Three different atoms in a one-dimensional trap

Atoms A, B and C of masses 1, 4 and 6 move on a continuous line, each in a harmonic trap with ħ = ω = 1. Pairs repel by gδ(x − x′), with g(AB) = 1, g(AC) = 1 and g(BC) = 5. E is the third level of even parity of the internal motion, without the centre of mass's ½.

Bounds are rounded outwards (lower ones down, upper ones up). Gaps come from the printed numbers.

In mass-scaled coordinates this is a plane oscillator, where a pair of reduced mass μ makes a δ line of strength γ = g√μ: 1√(4/5) = 0.89443 for AB, 1√(6/7) = 0.92582 for AC and 5√(12/5) = 7.7460 for BC. Each ordering fills a wedge of angle φ, with cos²φ = (4/5) × (6/7)/1² = 24/35 (34.10°) for BAC, cos²φ = (4/5) × (12/5)/4² = 3/25 (69.73°) for ABC and cos²φ = (6/7) × (12/5)/6² = 2/35 (76.17°) for ACB. Free levels are 1, 3, 3, 3, 5, 5, 5, 5, …, and hard cores on all three pairs give 3 + 180°/76.17° in ACB, so 3 ≤ E ≤ 5.364.

In the free states with (2, 0), (1, 1) and (0, 2) quanta along and across AB, √π V = 0.89443 × [[1, 0, 0], [0, 0, 0], [0, 0, 1/2]] + 0.92582 × [[0.5196, 0.3470, 0.3233], [0.3470, 0.6465, −0.0188], [0.3233, −0.0188, 0.3339]] + 7.7460 × [[0.4016, 0.1471, 0.1584], [0.1471, 0.3168, −0.3768], [0.1584, −0.3768, 0.7816]] ≈ [[4.486, 1.461, 1.526], [1.461, 3.052, −2.936], [1.526, −2.936, 6.811]], with eigenvalues 0.432, 5.383 and 8.534, so first order estimates 3 + 5.383/√π = 6.037, beyond even the hard-core value.

Weinstein weakens each line by letting it act on only n Hermite modes. With G their free resolvent, each negative eigenvalue of 1/γ + G(ε) is a level lifted above ε. Take ε = 3.33 and the mode exp(−x²/2), which leaves 2.83 for the motion across. On one line G = Γ(−1.165)/2Γ(−0.665) = −0.7316. Between lines √π G = Σⱼ C(2j, j) 4⁻ʲ cos²ʲφ/(2j + 1 − ε):
AB and AC: −1/2.33 − (12/35)/0.33 + (216/1225)/1.67 + (864/8575)/3.67 + 0.0605/5.67 + …, so the whole series gives G = −0.7415
AB and BC: −1/2.33 − (3/50)/0.33 + (27/5000)/1.67 + 0.000540/3.67 + 5.67×10⁻⁵/5.67 + …, so G = −0.3428
AC and BC: −1/2.33 − (1/35)/0.33 + (3/2450)/1.67 + (1/17150)/3.67 + 2.92×10⁻⁶/5.67 + …, so G = −0.2906.
On AB, AC and BC, 1/γ + G = [[1.1180 − 0.7316, −0.7415, −0.3428], [−0.7415, 1.0801 − 0.7316, −0.2906], [−0.3428, −0.2906, 0.1291 − 0.7316]], with eigenvalues −0.951, −0.027 and 1.11. Of four free levels under 3.33, two can stay, so E ≥ 3.33. At 3.38, [[0.509, −0.657, −0.324], [−0.657, 0.471, −0.279], [−0.324, −0.279, −0.480]] lifts one of four, too few.

Rayleigh–Ritz with polynomials in each wedge's polar coordinates gives upper bounds. Gaps are relative to the shift from 3, about 1.15.
n | trial functions | lower | upper | gap | time
1 | hard cores | 3.33 | 5.37 | 177% | 0.15 s
2 | 19 | 4.12 | 4.30 | 16% | 0.16 s
4 | 61 | 4.1528 | 4.1540 | 0.10% | 0.20 s
8 | 127 | 4.15360 | 4.15385 | 0.022% | 0.27 s
16 | 271 | 4.153776 | 4.153849 | 0.0063% | 0.57 s
32 | 433 | 4.153825 | 4.153849 | 0.0021% | 1.8 s
So 4.153825 ≤ E ≤ 4.153849. Eight modes give 4.007 without AB (whose trial ⟨V⟩ is 0.132), 3.925 without AC (whose trial ⟨V⟩ is 0.197) and 3.423 without BC (whose trial ⟨V⟩ is 0.108).

The same methods enclose the other low levels of this symmetry.
level | free | bounds (lower at n = 8) | all cores hard
lowest | 1 | [2.5363, 2.5377] | 1 + 180°/76.17° ≈ 3.363 in ACB
second | 3 | [3.169493, 3.169500] | 1 + 180°/69.73° ≈ 3.581 in ABC
fourth | 3 | [4.4393, 4.4431] | 3 + 180°/69.73° ≈ 5.581 in ABC
fifth | 5 | [5.146533, 5.146546] | 1 + 360°/76.17° ≈ 5.726 in ACB
sixth | 5 | [5.340768, 5.340772] | 1 + 360°/69.73° ≈ 6.163 in ABC

Scaling all couplings:
g(AB), g(AC), g(BC) | lower at n = 16 | upper
0.1, 0.1, 0.5 | 3.283609 | 3.283621
0.5, 0.5, 2.5 | 3.8803008 | 3.8803039
2, 2, 10 | 4.52192 | 4.52210
10, 10, 50 | 5.25852 | 5.25878